Temple's inequality for two electrons on a square antiprism

The bonds ⟨ij⟩ are 1–2, 1–3, 1–7, 1–8, 2–3, 2–4, 2–8, 3–4, 3–5, 4–5, 4–6, 5–6, 5–7, 6–7, 6–8, 7–8. An up and a down electron hop with amplitude −t, and have energy U on the same site and V on bonded sites. Enclose the lowest eigenvalue E₀ for
  (a) t = 1; U = 4; V = −1
  (b) t = 3; U = 6; V = 2
  (c) t = 1; U = −4; V = −2

Bounds on energies and overlaps are rounded outwards (lower ones down, upper ones up). Percentages come from the rounded numbers as printed.

(a) Let ψ depend on the particles' sites, in the order named. No off-diagonal element is positive, so by Perron–Frobenius some ground state is nonnegative and has every symmetry. Up to the site permutations (1 2 3 4 5 6 7 8) and (1 3)(4 8)(5 7), and exchanging the electrons, the amplitudes (with their weights) are ψ₁ on [1,1] (8), ψ₂ on [1,2] (16), ψ₃ on [1,3] (16), ψ₄ on [1,4] (16), ψ₅ on [1,5] (8). The weight w counts the configurations that share an amplitude. H is symmetric for the squared norm Σ wψ², and ⟨H⟩ = Σ wψ(Hψ)/Σ wψ². On the amplitudes, H acts as
  (Hψ)₁ = 4ψ₁ − 4ψ₂ − 4ψ₃
  (Hψ)₂ = −2ψ₁ − 3ψ₂ − 2ψ₃ − 2ψ₄
  (Hψ)₃ = −2ψ₁ − 2ψ₂ − ψ₃ − 2ψ₄ − 2ψ₅
  (Hψ)₄ = −2ψ₂ − 2ψ₃ − 2ψ₄ − 2ψ₅
  (Hψ)₅ = −4ψ₃ − 4ψ₄

Delete row and column 3. What is left maps (1, 2, 2, 2) to (−4, −12, −12, −8), so none of its levels is below the smallest entry-by-entry ratio of the second vector to the first (Barta). By interlacing, the second level of these equations is at least β = −6. Then ⟨(H − E₀)(H − β)⟩ ≥ 0 gives E₀ ≥ ⟨H⟩ − σ²/(β − ⟨H⟩), for a state of variance σ² with ⟨H⟩ < β (Temple), while E₀ ≤ ⟨H⟩.

ψ = (2, 3, 3, 3, 3) has Hψ = (−16, −25, −25, −24, −24), and
  ⟨ψ|ψ⟩ = 32 + 144 + 144 + 144 + 72 = 536
  ⟨ψ|Hψ⟩ = −256 − 1200 − 1200 − 1152 − 576 = −4384
  ⟨Hψ|Hψ⟩ = 2048 + 10000 + 10000 + 9216 + 4608 = 35872
So ⟨H⟩ = −4384/536 = −548/67 ≤ −8.1791 and σ² = 35872/536 − (4384/536)² ≈ 0.0276. In terms of the three sums, Temple's bound is (β⟨ψ|Hψ⟩ − ⟨Hψ|Hψ⟩)/(β⟨ψ|ψ⟩ − ⟨ψ|Hψ⟩), so E₀ ≥ [−6·(−4384) − 35872]/[−6·536 + 4384] = −598/73 ≥ −8.1918.

ψ = (10, 15, 15, 14, 14) has Hψ = (−80, −123, −121, −116, −116), and
  ⟨ψ|ψ⟩ = 800 + 3600 + 3600 + 3136 + 1568 = 12704
  ⟨ψ|Hψ⟩ = −6400 − 29520 − 29040 − 25984 − 12992 = −103936
  ⟨Hψ|Hψ⟩ = 51200 + 242064 + 234256 + 215296 + 107648 = 850464
So ⟨H⟩ = −103936/12704 = −3248/397 ≤ −8.1813 and σ² = 850464/12704 − (103936/12704)² ≈ 0.0099. Then E₀ ≥ [−6·(−103936) − 850464]/[−6·12704 + 103936] = −7089/866 ≥ −8.1860. This state's squared overlap with the ground state is at least (β − ⟨H⟩)/(β − E₀) (Eckart), and so by the lower bound at least 0.997.

Hence −8.1860 ≤ E₀ ≤ −8.1813, a gap of 0.065% of the trial energy's depth below the best unsymmetrized configuration (at −1). Numerically (uncertified) E₀ ≈ −8.18262, so the lower bound has 72% of the slack.

(b) Now
  (Hψ)₁ = 6ψ₁ − 12ψ₂ − 12ψ₃
  (Hψ)₂ = −6ψ₁ − 4ψ₂ − 6ψ₃ − 6ψ₄
  (Hψ)₃ = −6ψ₁ − 6ψ₂ + 2ψ₃ − 6ψ₄ − 6ψ₅
  (Hψ)₄ = −6ψ₂ − 6ψ₃ − 6ψ₄ − 6ψ₅
  (Hψ)₅ = −12ψ₃ − 12ψ₄

Delete row and column 3. What is left maps (2, 3, 4, 3) to (−24, −48, −60, −48), so β = −16.

ψ = (1, 1, 1, 1, 1) has Hψ = (−18, −22, −22, −24, −24), and
  ⟨ψ|ψ⟩ = 8 + 16 + 16 + 16 + 8 = 64
  ⟨ψ|Hψ⟩ = −144 − 352 − 352 − 384 − 192 = −1424
  ⟨Hψ|Hψ⟩ = 2592 + 7744 + 7744 + 9216 + 4608 = 31904
So ⟨H⟩ = −1424/64 = −89/4 = −22.25 and σ² = 31904/64 − (1424/64)² = 3.4375. Then E₀ ≥ [−16·(−1424) − 31904]/[−16·64 + 1424] = −114/5 = −22.8.

ψ = (11, 13, 13, 15, 15) has Hψ = (−246, −286, −298, −336, −336), and
  ⟨ψ|ψ⟩ = 968 + 2704 + 2704 + 3600 + 1800 = 11776
  ⟨ψ|Hψ⟩ = −21648 − 59488 − 61984 − 80640 − 40320 = −264080
  ⟨Hψ|Hψ⟩ = 484128 + 1308736 + 1420864 + 1806336 + 903168 = 5923232
So ⟨H⟩ = −264080/11776 ≤ −22.4252 and σ² = 5923232/11776 − (264080/11776)² ≈ 0.0990. Then E₀ ≥ [−16·(−264080) − 5923232]/[−16·11776 + 264080] ≥ −22.4407. This state's squared overlap with the ground state is at least 0.997.

Hence −22.4407 ≤ E₀ ≤ −22.4252, a gap of 0.069% of the trial energy's depth below the best unsymmetrized configuration (at 0). Numerically E₀ ≈ −22.4290, so the lower bound has 75% of the slack.

(c) Now
  (Hψ)₁ = −4ψ₁ − 4ψ₂ − 4ψ₃
  (Hψ)₂ = −2ψ₁ − 4ψ₂ − 2ψ₃ − 2ψ₄
  (Hψ)₃ = −2ψ₁ − 2ψ₂ − 2ψ₃ − 2ψ₄ − 2ψ₅
  (Hψ)₄ = −2ψ₂ − 2ψ₃ − 2ψ₄ − 2ψ₅
  (Hψ)₅ = −4ψ₃ − 4ψ₄

Delete row and column 3. What is left maps (1, 1, 1, 1) to (−8, −8, −6, −4), so β = −8.

ψ = (4, 3, 3, 2, 2) has Hψ = (−40, −30, −28, −20, −20), and
  ⟨ψ|ψ⟩ = 128 + 144 + 144 + 64 + 32 = 512
  ⟨ψ|Hψ⟩ = −1280 − 1440 − 1344 − 640 − 320 = −5024
  ⟨Hψ|Hψ⟩ = 12800 + 14400 + 12544 + 6400 + 3200 = 49344
So ⟨H⟩ = −5024/512 = −157/16 = −9.8125 and σ² = 49344/512 − (5024/512)² ≈ 0.0898. Then E₀ ≥ [−8·(−5024) − 49344]/[−8·512 + 5024] = −286/29 ≥ −9.8621.

ψ = (16, 12, 11, 8, 8) has Hψ = (−156, −118, −110, −78, −76), and
  ⟨ψ|ψ⟩ = 2048 + 2304 + 1936 + 1024 + 512 = 7824
  ⟨ψ|Hψ⟩ = −19968 − 22656 − 19360 − 9984 − 4864 = −76832
  ⟨Hψ|Hψ⟩ = 194688 + 222784 + 193600 + 97344 + 46208 = 754624
So ⟨H⟩ = −76832/7824 = −4802/489 ≤ −9.8200 and σ² = 754624/7824 − (76832/7824)² ≈ 0.0167. Then E₀ ≥ [−8·(−76832) − 754624]/[−8·7824 + 76832] = −4374/445 ≥ −9.8293. This state's squared overlap with the ground state is at least 0.994.

Hence −9.8293 ≤ E₀ ≤ −9.8200, a gap of 0.16% of the trial energy's depth below the best unsymmetrized configuration (at −4). Numerically E₀ ≈ −9.82148, so the lower bound has 84% of the slack.